Carrying a lower bound's operators from one molecule to another: one O–O σ bond and two lone pairs of the anion NO[O-] with its O2–O3 bond stretched to 2.35 Å

The anion H₂NO₂⁻ (SMILES NO[O-], with its heavy atoms numbered from the left), with its O2–O3 bond stretched from 1.42 to 2.35 Å. Its heavy atoms lie in the xy plane. We keep 6 electrons in 4 atom-centred combinations of RHF/def2-SVP orbitals, and freeze the other 20. They are 1 = p(O2→O3), 2 = p(O3→O2), 3 = pz(O2), 4 = p(O3).

Let a_p and b_p remove an up and a down electron from orbital p, and E_pq = a_p†a_q + b_p†b_q. Then H = Σ h_pq E_pq + ½ Σ (pq|rs) (E_pq E_rs − δ_qr E_ps) is defined by these rounded integrals, with h_pq = h_qp and (pq|rs) = (qp|rs) = (rs|pq). Any others are set to zero. That can drop small repulsion integrals, apart from their mean field, which we add to h. With that and the rounding, this H is only a model of the active space. Energies are in millihartree.
h11 = −2714, h22 = −2153, h33 = −2584, h44 = −2086, h12 = −27, h14 = 3, h24 = 1
(11|11) = 798, (11|22) = 272, (11|33) = 690, (11|44) = 245, (22|22) = 778, (22|33) = 235, (22|44) = 704, (33|33) = 762, (33|44) = 215, (44|44) = 787
(12|12) = 4, (13|13) = 45, (24|24) = 39
(11|12) = −5, (22|12) = −16, (33|12) = −8, (44|12) = −16
(14|24) = −2

E₀ is the lowest energy of this finite-basis H for 6 electrons with total spin 0. ⟨H⟩ is linear in the moments γ_pq = ⟨E_pq⟩ and Γ(pq|rs) = ⟨E_pq E_rs⟩ − δ_qr γ_ps, the spin-free one- and two-electron reduced density matrices (RDMs). As H is real, we can take the state to be real, with γ_pq = γ_qp and Γ(pq|rs) = Γ(rs|pq) = Γ(qp|sr). Minimizing ⟨H⟩ over all values of the moments that meet a chosen set of necessary conditions is a semidefinite program, and gives a lower bound (the variational 2-RDM method, or bootstrap).

Our operators are the excitations E_pq, the triplet excitations M_pq = √6 b_p†a_q, the singlet pairs S_pq = b_q a_p + b_p a_q, the triplet pairs T_pq = √6 a_q a_p, the hole pairs S† and T†, and c_p = √2 a_p and c†. The square roots only clear fractions. Averaging a state over all directions of its spin leaves γ and Γ unchanged, so we always do so, for trial states too. Then γ and Γ determine the averages of our operators' products. Normal ordering gives
⟨M_pq†M_rs⟩ = 3δ_pr γ_qs − Γ(qp|rs) − 2Γ(qs|rp)
⟨S_pq†S_rs⟩ = Γ(pr|qs) + Γ(ps|qr)
⟨T_pq†T_rs⟩ = Γ(pr|qs) − Γ(ps|qr)
For holes, add 2δ_pq w_rs + 2δ_rs w_pq − δ_ps w_rq − δ_rq w_ps to each Γ(pq|rs), where w = δ − γ.

The N-representability conditions that we impose are:
- Sum rules, two for the number of electrons and one for the total spin: Σ γ_pp = 6, Σ_r Γ(pq|rr) = 5γ_pq and Σ_r Γ(pr|rq) = −γ_pq.
- Box bounds: 0 ≤ γ_pp ≤ 2, 0 ≤ Γ(pp|qq) ≤ 4, and any other γ is within ±1 and Γ within ±2.
- ⟨A†A⟩ ≥ 0 for each single operator A above.
- The square O†O has ⟨O†O⟩ ≥ 0 for every real combination O of the operators in a chosen basis, so that their moment matrix ⟨A†B⟩ is positive semidefinite. It has a block for each type of operator, and the constant 1 counts as type E. Complete blocks give the P (S, T), Q (S†, T†) and G (E, M) conditions. With only two holes, Q alone would already be exact.

This H is small enough to diagonalize, so we do that first. To make a trial state, we take the main kets of the exact lowest state, and optimize and round their amplitudes. This trial state, which we don't normalize, gives an upper bound. In its kets, pq creates the singlet pair a_p†b_q† + a_q†b_p†, and pp creates a_p†b_p†.
ψ = 50|11 33 44⟩ + 28|12 33 44⟩ − 15|11 22 33⟩ + 4|22 33 44⟩
Its energy is U ≈ −8010.193. The orbitals hold 1.63, 0.48, 2.00 and 1.90 electrons, each rounded separately. By the gap we mean U minus the lower bound, and by a gain or loss a rise or fall of the lower bound. We also solve with complete blocks beforehand, and use that bound and E₀ to judge our progress and decide when to stop.

We start with an empty basis. The bound is then −8328.

At each step we look for single operators or small groups that would rule out the current minimizer, and shortlist them, mainly by cheap estimates that use ψ. We try each candidate by solving again, and keep the one that raises the bound most per operator. Those that we show or work through are picked afterwards: the winner, and a sample that favours large gains and violations. Choices are made before rounding, and ties or very near ties are broken arbitrarily. Gains, losses and computed bounds follow from the rounded gaps, so a very small gain or loss shows as zero. Moments, matrix entries, weights and other diagnostics are each rounded from unrounded values, so they can disagree in the last digits, or show as zero when small. Numbers are computed in floating point unless they are called proved. Proved bounds are rounded outwards, and the windows between them come from the printed numbers, as do percentages. By the minimizer we mean the optimal moments, taken near their analytic centre if they aren't unique.

In tables, O combines the new operators, and perhaps some already in the basis, so that its square has a negative average at the minimizer.

Steps 1 to 9, showing only what we keep:
step | gap | add | O | ⟨O†O⟩ | in ψ | gain
1 | 318 | E13, E31 | E13 + E31 | −4.0 | 0.37 | 90
2 | 227.8 | M24, M42 | M24 − M42 | −12 | 2.8 | 74.3
3 | 153.5 | M14 | M14 + 0.9 M42 | −9.4 | 0.32 | 29.9
4 | 123.6 | M12, M22 | M12 + M22 | −12 | 0.8 | 46.9
5 | 76.7 | M41 | M42 − 0.8 M41 − 0.5 M24 | −2.6 | 0.14 | 21.0
6 | 55.7 | M21 | M12 − 0.8 M21 | −8.1 | 2.7 | 27.5
7 | 28.21 | M44 | M12 − M44 | −3.5 | 0.02 | 8.25
8 | 19.96 | S11†, S12†, S22†, S33† | S11† + 0.8 S12† + 0.4 S33† + 0.3 S22† | −1.6 | 0.01 | 15.91
9 | 4.05 | S44† | S11† + 0.7 S44† | −0.21 | 0.039 | 3.98

With 15 operators added, the gap is 0.067. We stop here, and accept this gap against the 0.026 that complete blocks would leave. We try removing each operator in turn, and drop E13 and E31, which add little. The gap is then 0.067.

The dual solution is a certificate: it writes ⟨H⟩ as the bound plus nonnegative terms, such as weighted squares. A term's slack is its value in ψ, so the slacks add up to the gap and show where the bound, or ψ, falls short. In a tight certificate, an operator's square can therefore have a large weight only if the operator nearly annihilates ψ. A certificate's split into squares isn't unique, so squares that we quote in different places can come from different splits.

The sum-of-squares certificate for the conditions that we chose, rounded to rational numbers and verified in exact arithmetic, proves E₀ ≥ −8010.261. These are some of its main squares:
weight | operator | slack
29 | M22 + 0.8 M12 + 0.65 M44 − 0.5 M21 + … | 0.005
25 | S44† + 0.4 S22† + 0.17 S12† | 0.001
13 | S12† + 0.56 S22† | 0.0003
8.8 | M14 + 0.82 M41 + 0.58 M24 − 0.07 M42 + … | 0.003
The operator M22 − 0.5 M21 takes an electron from the combination of orbitals φ2 − 0.5φ1 (where φ_p is orbital p), which holds only 0.14 electrons. So its square averages to only 0.013 in ψ, against 1.1 for M22 alone.
The operator S22† + 2.1 S12† puts an electron into the combination of orbitals φ2 + 2.1φ1, which already holds 1.96 electrons. So its square averages to only 0.072 in ψ, against 2.3 for S22† alone.
The operator S12† + 0.5 S22† puts an electron into the combination of orbitals φ1 + 0.5φ2, which already holds 1.96 electrons. So its square averages to only 0.0084 in ψ, against 0.73 for S12† alone.

With the trial state, we have proved −8010.261 ≤ E₀ ≤ −8010.193, a window of 0.068. Our earlier diagonalization gave E₀ ≈ −8010.219, so the lower bound is off by 0.042 and the upper by 0.026.

The next molecule: Glycolonitrile (C₂H₃NO, SMILES OCC#N, with its heavy atoms numbered from the left), with its O–C2 bond stretched from 1.41 to 2.40 Å. We keep 6 electrons in 4 atom-centred combinations of RHF/6-31G orbitals, and freeze the other 24. They are 1 = p(O→C2), 2 = sp(C2→O), 3 = sp(O), 4 = p(O). We choose molecules whose active orbitals, when localized, have the same pattern of σ and π bonds, if any. We number each one's orbitals to match the last as well as we can, by their integrals and mean-field density, and carry each operator over by those numbers. H now has these integrals:
h11 = −3528, h22 = −1688, h33 = −4103, h44 = −3599, h12 = −32, h13 = −115, h23 = −34
(11|11) = 738, (11|22) = 283, (11|33) = 706, (11|44) = 678, (22|22) = 618, (22|33) = 250, (22|44) = 250, (33|33) = 877, (33|44) = 734, (44|44) = 774
(12|12) = 7, (13|13) = 110, (14|14) = 39, (34|34) = 121
(11|12) = −14, (11|13) = 31, (22|12) = −10, (22|13) = 35, (22|23) = −9, (33|12) = −18, (33|13) = −12, (44|12) = −15, (44|13) = 8
(12|13) = 5, (13|23) = −6, (14|34) = 13

As before, we first diagonalize H, solve with complete blocks, and make a trial state:
ψ = 50|12 33 44⟩ + 31|11 33 44⟩ + 15|22 33 44⟩ − 3|11 23 44⟩ − 2|11 22 44⟩ − |13 22 44⟩
Its energy is U ≈ −12468.190, and its correlation energy, counted from the determinant of its most occupied natural orbitals, is 74. The orbitals hold 1.12, 0.88, 2.00 and 2.00 electrons.

With the same 13 operators, the bound is −12994 and the gap is 526. This is what removing some of them would lose, for the last H and for this one:
operator | loss before | loss now
M14 | 5.01 | 0
M24 | 3.83 | 0
M42 | 0.050 | 0
M44 | 7.17 | 9
S12† | 4.27 | 47
S22† | 6.50 | 18
S33† | 90.0 | 485
S44† | 3.98 | 244

Step 1. The gap is 526. We try 22 candidates, and show 9.
Slack in each block or other part of the certificate, leaving out any that rounds to zero: box bounds 523, single operators 2, M 1.
Terms with most slack, taking at most one from each block: 77(2 − Γ(13|33)) has 151; 68(1 − γ23) has 69; 31(2 − Γ(13|44)) has 60.
(a) The minimizer has Γ(14|34) = −2 (0.00 in ψ; coefficient 26 in ⟨H⟩, counting every term with this moment), γ11 = 1.13, γ33 = 2.00, γ44 = 2.00, Γ(11|33) = 2.25, Γ(13|31) = −1.12 and Γ(44|44) = 2.00. For O = S13† + S44†,
⟨O†O⟩ = [2 − γ11 − γ33 + Γ(11|33) + Γ(13|31)] + [4 − 4γ44 + 2Γ(44|44)] + 4Γ(14|34) = 0.00 + 0.00 − 8.00 = −8.00, against less than 0.01 in ψ.
Adding S13† would constrain Γ(13|33), γ23, Γ(14|34), Γ(12|31) and Γ(11|13), whose box-bound terms have slack 151 + 69 + 52 + 20 + 18 = 310. It gains 234.
(b) The minimizer has Γ(12|13) = −2 (0.01 in ψ; coefficient 10 in ⟨H⟩), γ22 = 0.88, Γ(11|22) = 0.80 and Γ(12|21) = 0.80. For O = M12 − M31,
⟨O†O⟩ = [3γ22 − 2Γ(11|22) − Γ(12|21)] + [3γ11 − 2Γ(11|33) − Γ(13|31)] + 6Γ(12|13) = 0.24 + 0.01 − 12.00 = −11.75, against 0.3 in ψ.
Adding M31 would constrain Γ(13|44), Γ(13|22), Γ(14|43), Γ(12|13) and 2 more, whose box-bound terms have slack 60 + 47 + 39 + 20 + 32 = 198. It gains 46.
(c) The minimizer has Γ(11|44) = 2.25, Γ(14|41) = −1.13, Γ(33|44) = 4.00 and Γ(34|43) = −2.00. For O = M34 − M41,
⟨O†O⟩ = [3γ44 − 2Γ(33|44) − Γ(34|43)] + [3γ11 − 2Γ(11|44) − Γ(14|41)] + 6Γ(14|34) = 0.00 + 0.02 − 12.00 = −11.98, against less than 0.1 in ψ.
Adding M34 would constrain Γ(13|44), Γ(14|34) and Γ(14|43), whose box-bound terms have slack 60 + 52 + 39 = 151. It gains 83.
Gains from other candidates: E11, E31 and E33 → 168; E11, E31 and E44 → 91; E22 and E23 → 35; M13 → 48; S11, S22 and S23 → 55; T14† and T34† → 104.
We keep S13†, which puts a singlet pair into p(O→C2) and sp(O). To see why S13† and S12† go together, note that S13†|13 22 44⟩ = S12†|12 33 44⟩. These kets have amplitudes −1 and 50 in ψ, so they cancel in S13† + 0.02 S12†. Its square averages to 0 in ψ, against 0.00064 for S13† alone. The new certificate has S13† in the square of S13† − 0.04 S33† + 0.012 S44† + 0.009 S12†, with weight 551, and its cross terms with S13† supply all of the coefficient 26 of Γ(14|34) in ⟨H⟩.

Step 2. The gap is 291.9. We try 22 candidates, and show 9.
Slack by part: box bounds 290, single operators 1, M 1.
(a) The minimizer has Γ(14|43) = −2 (−0.04 in ψ; coefficient 26 in ⟨H⟩) and Γ(13|44) = 2 (0.09 in ψ; coefficient 16 in ⟨H⟩). For A = T14† and B = T34†,
⟨A†A⟩ = 6 − 3γ11 − 3γ44 + Γ(11|44) − Γ(14|41) = 0
⟨A†B⟩ = −3γ13 + Γ(13|44) − Γ(14|43) = 4.00, ⟨B†B⟩ = 6 − 3γ33 − 3γ44 + Γ(33|44) − Γ(34|43) = 0
So O = A − B has ⟨O†O⟩ = −8.0, against 0 in ψ.
Adding T14† and T34† would constrain Γ(13|44) and Γ(14|43), whose box-bound terms have slack 92 + 51 = 143. They gain 44.0.
(b) The minimizer has Γ(12|13) = −2 (0.01 in ψ; coefficient 10 in ⟨H⟩), γ11 = 1.13, γ22 = 0.88, γ33 = 2.00, Γ(11|11) = 0.33, Γ(22|33) = 1.75 and Γ(23|32) = −0.87. For O = S11† + S23†,
⟨O†O⟩ = [4 − 4γ11 + 2Γ(11|11)] + [2 − γ22 − γ33 + Γ(22|33) + Γ(23|32)] + 4Γ(12|13) = 0.14 + 0.00 − 8.00 = −7.86, against 0.21 in ψ.
Adding S23† would constrain γ23, Γ(22|23), Γ(12|13) and Γ(13|22), whose box-bound terms have slack 59 + 36 + 20 + 12 = 127. It gains 38.0.
(c) The minimizer has Γ(11|22) = 0.80, Γ(11|33) = 2.25, Γ(12|21) = 0.80 and Γ(13|31) = −1.12. For O = M12 − M31,
⟨O†O⟩ = [3γ22 − 2Γ(11|22) − Γ(12|21)] + [3γ11 − 2Γ(11|33) − Γ(13|31)] + 6Γ(12|13) = 0.24 + 0.01 − 12.00 = −11.75, against 0.3 in ψ.
Adding M31 would constrain Γ(13|44), Γ(14|43), Γ(11|23), Γ(12|13) and Γ(13|22), whose box-bound terms have slack 92 + 51 + 20 + 20 + 12 = 195. It gains 102.2.
Gains from other candidates: E12, E31 and E44 → 121.3; E22, E31 and E44 → 102.5; M23 → 38.8; M32 → 47.8; S11, S22 and S23 → 55.3; T12† and T23† → 44.0.
We keep M31, which moves an electron from p(O→C2) to sp(O) and flips its spin. Since M31 puts an electron into the nearly full sp(O), it nearly annihilates ψ, and its square averages to only 0.013 there. The new certificate has M31 in the square of M44 − 0.75 M21 − 0.72 M31 + 0.12 M12 + …, with weight 19, and its cross terms with M31 supply all of the coefficient 10 of Γ(12|13) in ⟨H⟩.

Step 3. The gap is 189.7. We try 22 candidates, and show 12.
Terms with most slack: 47(2 − Γ(13|44)) has 89; 20(2 + Γ(13|22)) has 42; 18(2 − Γ(22|23)) has 36.
(a) The minimizer has Γ(22|23) = 2 (0.02 in ψ; coefficient −18 in ⟨H⟩), γ22 = 0.88, Γ(22|22) = 0.08, Γ(22|33) = 1.75 and Γ(23|32) = −0.88. For O = M32 + 0.8 M22,
⟨O†O⟩ = [3γ22 − 2Γ(22|33) − Γ(23|32)] + 0.64[3γ22 − 3Γ(22|22)] − 4.8Γ(22|23) = 0.02 + 1.54 − 9.60 = −8.04, against 1.5 in ψ.
Adding M32 would constrain Γ(13|22), Γ(22|23), Γ(23|44) and Γ(24|43), whose box-bound terms have slack 42 + 36 + 11 + 11 = 100. It gains 172.2.
(b) The minimizer has Γ(13|44) = 2 (0.09 in ψ; coefficient 16 in ⟨H⟩). For A = M41 and B = M43,
⟨A†A⟩ = 3γ11 − 2Γ(11|44) − Γ(14|41) = 0.00
⟨A†B⟩ = 3γ13 − 2Γ(13|44) − Γ(14|43) = −2.99, ⟨B†B⟩ = 3γ33 − 2Γ(33|44) − Γ(34|43) = 0.00
So O = A + B has ⟨O†O⟩ = −6.0, against 0 in ψ.
Adding M43 would constrain Γ(13|44), Γ(23|44) and Γ(24|43), whose box-bound terms have slack 89 + 11 + 11 = 111. It gains 87.1.
Gains from other candidates: E22, E23 and E31 → 148.1; E22 and E31 → 114.2; E31 and E44 → 112.1; M13 → 20.2; M34 → 122.5; S23† → 117.6; T12, T13 and T23 → 88.1; T12† and T23† → 131.3; T14† and T34† → 131.3; T24† and T34† → 21.0.
We keep M32, which moves an electron from sp(C2→O) to sp(O) and flips its spin. Since M32 puts an electron into the nearly full sp(O), it nearly annihilates ψ, and its square averages to only 0.0048 there. The new certificate has M32 in the square of M31 + 0.7 M12 − 0.65 M32 − 0.09 M22 + …, with weight 49, and its cross terms with M32 supply all of the coefficient −18 of Γ(22|23) in ⟨H⟩.

Step 4. The gap is 17.48. We try 22 candidates, and show 9.
Slack by part: box bounds 16.2, M 0.9, S† 0.4.
(a) The minimizer has Γ(23|44) = 2 (−0.02 in ψ; coefficient 0 in ⟨H⟩). For A = M42 and B = M43,
⟨A†A⟩ = 3γ22 − 2Γ(22|44) − Γ(24|42) = 0.00
⟨A†B⟩ = 3γ23 − 2Γ(23|44) − Γ(24|43) = −2.03, ⟨B†B⟩ = 3γ33 − 2Γ(33|44) − Γ(34|43) = 0.01
So O = A + B has ⟨O†O⟩ = −4.1, against 0 in ψ.
Adding M43 would constrain Γ(23|44), whose box-bound term has slack 16.2. It gains 16.16.
(b) The minimizer has γ23 = 0.32 (−0.01 in ψ; coefficient −68 in ⟨H⟩) and Γ(11|23) = −0.39 (−0.04 in ψ; coefficient 0 in ⟨H⟩). For A = M12, B = M13 and C = M22,
⟨A†A⟩ = 3γ22 − 2Γ(11|22) − Γ(12|21) = 0.24
⟨A†B⟩ = 3γ23 − 2Γ(11|23) − Γ(12|31) = 1.08, ⟨B†B⟩ = 3γ33 − 2Γ(11|33) − Γ(13|31) = 2.64
⟨A†C⟩ = −3Γ(12|22) = −0.76, ⟨B†C⟩ = −2Γ(12|23) − Γ(13|22) = 0.18, ⟨C†C⟩ = 3γ22 − 3Γ(22|22) = 2.41
So O = A − 0.4B + 0.3C has ⟨O†O⟩ = −0.48, against 0.35 in ψ.
Adding M13 gains 16.58.
(c) The minimizer has γ23 = 0.32 (−0.01 in ψ; coefficient −68 in ⟨H⟩), γ22 = 0.89, γ33 = 1.99, Γ(22|33) = 1.77, Γ(23|32) = −0.88, Γ(23|33) = −0.02 and Γ(33|33) = 1.99. For O = S23† + S33†,
⟨O†O⟩ = [2 − γ22 − γ33 + Γ(22|33) + Γ(23|32)] + [4 − 4γ33 + 2Γ(33|33)] + 2[2Γ(23|33) − 2γ23] = 0.01 + 0.02 − 1.36 = −1.33, against less than 0.01 in ψ.
Adding S23† gains 17.18.
Gains from other candidates: E11 and E32 → 10.10; E24 and E34 → 14.71; E32, E33 and E44 → 16.13; M11 → 16.66; M34 → 16.28; T24† and T34† → 16.21.
We keep S23†, which puts a singlet pair into sp(C2→O) and sp(O). Note that S23†|11 23 44⟩ = S12†|12 33 44⟩. These kets have amplitudes −3 and 50 in ψ, so they cancel in S23† + 0.06 S12†. Its square averages to 0 in ψ, against 0.0058 for S23† alone. The new certificate has S23† in the square of S23† + 0.2 S13† + 0.12 S11† + 0.11 S12† + 0.03 S33† + 0.022 S22†, with weight 213, and its cross terms with S23† supply −48 of the coefficient −68 of γ23 in ⟨H⟩.

With 4 operators added, the gap is 0.302. We stop here, and accept this gap against the 0.167 that complete blocks would leave. We try removing each operator in turn, and drop M24, which adds little. The gap is then 0.303.

The sum-of-squares certificate for the conditions that we chose, rounded to rational numbers and verified in exact arithmetic, proves E₀ ≥ −12468.494. These are some of its main squares:
weight | operator | slack
544 | S13† + 0.09 S11† + 0.08 S23† + 0.05 S33† + … | 0.070
209 | S23† + 0.11 S12† + 0.11 S11† + 0.03 S22† + … | 0.0001
131 | S11† + 0.38 S12† + 0.12 S22† + 0.05 S44† | 0.011
19 | M32 − 0.81 M12 − 0.48 M31 − 0.44 M21 + … | 0.126

With the trial state, we have proved −12468.494 ≤ E₀ ≤ −12468.190, a window of 0.304, or 0.41% of ψ's correlation energy. Our earlier diagonalization gave E₀ ≈ −12468.357, so the lower bound is off by 0.137 and the upper by 0.167.

Here is a summary, with the gap that each H has if we give it the final basis, or complete blocks:
molecule | gap at first | added | dropped | kept | gap then | with the final basis | with complete blocks
1 | 318 | 15 | 2 | 13 | 0.067 | 0.058 | 0.026
2 | 526 | 4 | 1 | 16 | 0.303 | 0.303 | 0.167